A moment hierarchy for Mn₁₂ as a cubane inside an eight-membered ring

Sites 1, 2, 3, 4 are Mn⁴⁺ (s = 3/2); sites 5…12 are Mn³⁺ (s = 2). H = Σ J Sᵢ·Sⱼ over 26 bonds (model values, cm⁻¹):
J = 48 on 1–5, 2–7, 3–9, 4–11
J = 44 on 1–6, 1–12, 2–6, 2–8, 3–8, 3–10, 4–10, 4–12
J = 6 on 1–2, 1–3, 1–4, 2–3, 2–4, 3–4
J = 4 on 5–6, 5–12, 6–7, 7–8, 8–9, 9–10, 10–11, 11–12
It has 1.0×10⁸ states and 8 site symmetries. Enclose its ground-state energy E₀.

Bounds, including those in the coupled state's steps, are rounded outwards (lower ones down, upper ones up). Gaps and percentages come from the printed bounds.

Luttinger–Tisza. As a matrix, J + diag(μ) ⪰ 0 for μ = 154.1 on {1,2,3,4}, 30 on {5,7,9,11} and 61.6 on {6,8,10,12}. Then H + ½Σ μSᵢ² is a sum of squares, and E₀ ≥ −½Σ μ s(s+1) = −½(4×154.1×3.75 + 4×30×6 + 4×61.6×6) ≥ −2255.0. With s² instead, unentangled states have ⟨H⟩ ≥ −1426.3.

Or split H into solvable pieces and their symmetry images, and add up the minima. S(A) sums the spins on the sites A:
  40 S₁·S(5,6,12) ≥ −40×(3/2)×(6 + 1) = −420; likewise S₂·S(6,7,8), S₃·S(8,9,10) and S₄·S(10,11,12)
  3 S(1,2,3,4)² ≥ 0
  2 S(1,5,6)² ≥ 2×(1/2)×(3/2) = 1.5 [8 images]
Pairs in several pieces get their full J: 40 + 2×4 = 48 on 1–5; 40 + 4 = 44 on 1–6 (and pairs equivalent by symmetry). Subtract the squares' s(s+1) terms, 28×3.75 + 32×6 = 297. So E₀ ≥ −4×420 + 8×1.5 − 297 = −1965. Luttinger–Tisza's optimum would make 40 S₁·S(5,6,12) ≈ −569, below its minimum.

From above, couple spins of sizes a and b to c (a ⊗ b → c), step by step. In a coupled state Sᵢ acts as gᵢS(A) (projection theorem), with g = 1 at first. Joining A to B adds the energy K times the product S(A)·S(B), where K = Σ J gᵢgⱼ over the bonds between them:
  Align S(6,7,8) to 6: g = 1/3, inner bonds 2×4×4 = 32.
  Align S(10,11,12) to 6: g = 1/3, inner bonds 2×4×4 = 32.
  S₂ with S(6,7,8), 3/2 ⊗ 6 → 9/2: product (24.75 − 3.75 − 42)/2 = −10.5, K = 2×44×(1/3) + 48×(1/3) = 136/3, energy −476; g scales by (3.75 − 10.5)/24.75 = −3/11 and 14/11.
  S(2,6,7,8) with S₉, 9/2 ⊗ 2 → 13/2: product (48.75 − 24.75 − 6)/2 = 9, K = 4×(14/33) = 56/33, energy 168/11; g scales by (24.75 + 9)/48.75 = 9/13 and 4/13.
  S₄ with S(10,11,12), 3/2 ⊗ 6 → 9/2: product (24.75 − 3.75 − 42)/2 = −10.5, K = 2×44×(1/3) + 48×(1/3) = 136/3, energy −476; g scales by (3.75 − 10.5)/24.75 = −3/11 and 14/11.
  S(2,6,7,8,9) with S(4,10,11,12), 13/2 ⊗ 9/2 → 11: product (132 − 48.75 − 24.75)/2 = 29.25, K = 6×(−3/11)×(−27/143) + 4×(4/13)×(14/33) = 3922/4719, energy 5883/242; g scales by (48.75 + 29.25)/132 = 13/22 and 9/22.
  S(2,4,6…12) with S₃, 11 ⊗ 3/2 → 19/2: product (99.75 − 132 − 3.75)/2 = −18, K = 2×6×(−27/242) + 2×44×(21/121) + 48×(2/11) = 2742/121, energy < −407.90; g scales by (132 − 18)/99.75 = 8/7 and −1/7.
  S(2,3,4,6…12) with S₅, 19/2 ⊗ 2 → 23/2: product (143.75 − 99.75 − 6)/2 = 19, K = 2×4×(24/121) = 192/121, energy 3648/121; g scales by (99.75 + 19)/143.75 = 19/23 and 4/23.
  S₁ with S(2…12), 3/2 ⊗ 23/2 → 10: product (110 − 3.75 − 143.75)/2 = −18.75, K = 2×6×(−2052/19481) + 6×(−19/161) + 48×(4/23) + 2×44×(456/2783) > 20.7947, energy < −389.90.
So E₀ ≤ 2×32 − 2×476 + 168/11 + 5883/242 − 407.90 + 3648/121 − 389.90 < −1616.0, with S = 10.

Matrix-product states of spin 10 keeping 10, 30 and 100 multiplets (3 s) certify E₀ ≤ −1693.4, −1693.918 and −1693.929. From below, minimize ⟨H⟩ over moments that obey ⟨O†O⟩ ≥ 0 for O in a growing span of operators, and two commutator conditions that any ground state meets. Quadratics are Sᵢ·Sⱼ, Sᵢ×Sⱼ and the symmetric traceless tensors SᵢᵃSⱼᵇ (also with i = j). Gaps are relative to the best trial energy, −1693.929:
  the identity and the 12 spins, which is Luttinger–Tisza with the best μ (13 moments, <0.1 s): E₀ ≥ −2253.5, gap 33%
  + quadratics on the 26 bonds (163 moments, 0.2 s): E₀ ≥ −1703.0, gap 0.54%
  + quadratics on 54 pairs within distance 2 (320 moments, 0.7 s): E₀ ≥ −1698.2, gap 0.25%
  + quadratics on all 66 pairs (330 moments, 1 s): E₀ ≥ −1697.3, gap 0.20%
  + ⟨[H, Sᵢ·Sⱼ×Sₖ]⟩ = 0 (330 moments, 0.9 s): E₀ ≥ −1697.0, gap 0.18%
  + ⟨[O†, [H, O]]⟩ ≥ 0 (330 moments, 4 s): E₀ ≥ −1696.6, gap 0.16%
  + Sᵢ(Sⱼ·Sₖ) and Sᵢ·Sⱼ×Sₖ on connected sites (2624 moments, 28 s): E₀ ≥ −1694.025, gap 0.0057%
So −141.1688 ≤ E₀/12 ≤ −141.1607. Entanglement gains at least −1426.3 + 1693.929 = 267.629 cm⁻¹, and the enclosure's width, 0.096, is 0.036% of that.

The quadratics gain 556.2 in reaching −1697.3. That bound falls to −1745.2 (9% of the gain lost) without Sᵢ·Sⱼ, falls to −2021.0 (58% of the gain lost) without Sᵢ×Sⱼ and barely changes without the tensors.

Uncertified mean ⟨Sᵢ·Sⱼ⟩ in the last relaxation (trial state in brackets), for 50 of the 66 pairs:
  distance 1: 1.73 (1.73) on 4 pairs like 1–2, 1.49 (1.49) on 2 pairs like 1–3, −3.66 (−3.66) on 4 pairs like 1–5, −3.34 (−3.34) on 8 pairs like 1–6, 3.85 (3.85) on 8 pairs like 5–6
  distance 2: −2.39 (−2.39) on 8 pairs like 1–7, −2.32 (−2.32) on 8 pairs like 1–8
  distance 3: 3.48 (3.48) on 8 pairs like 5–8
The pieces' gap of 16% arises as the trial state's unrounded correlations give 40 S₁·S(5,6,12) ≈ −413.2 against −420, 3 S(1,2,3,4)² ≈ 104 against 0 and 2 S(1,5,6)² ≈ 19 against 1.5.

With ⟨H⟩ at most the trial energy, quadratics and commutators certify that in any ground state ⟨Sᵢ·Sⱼ⟩, averaged over the 8 pairs like 5–6, is in [3.78, 3.87], out of [−6, 4]. Likewise 105.9 ≤ S(S+1) ≤ 110.7, so the total spin is 10.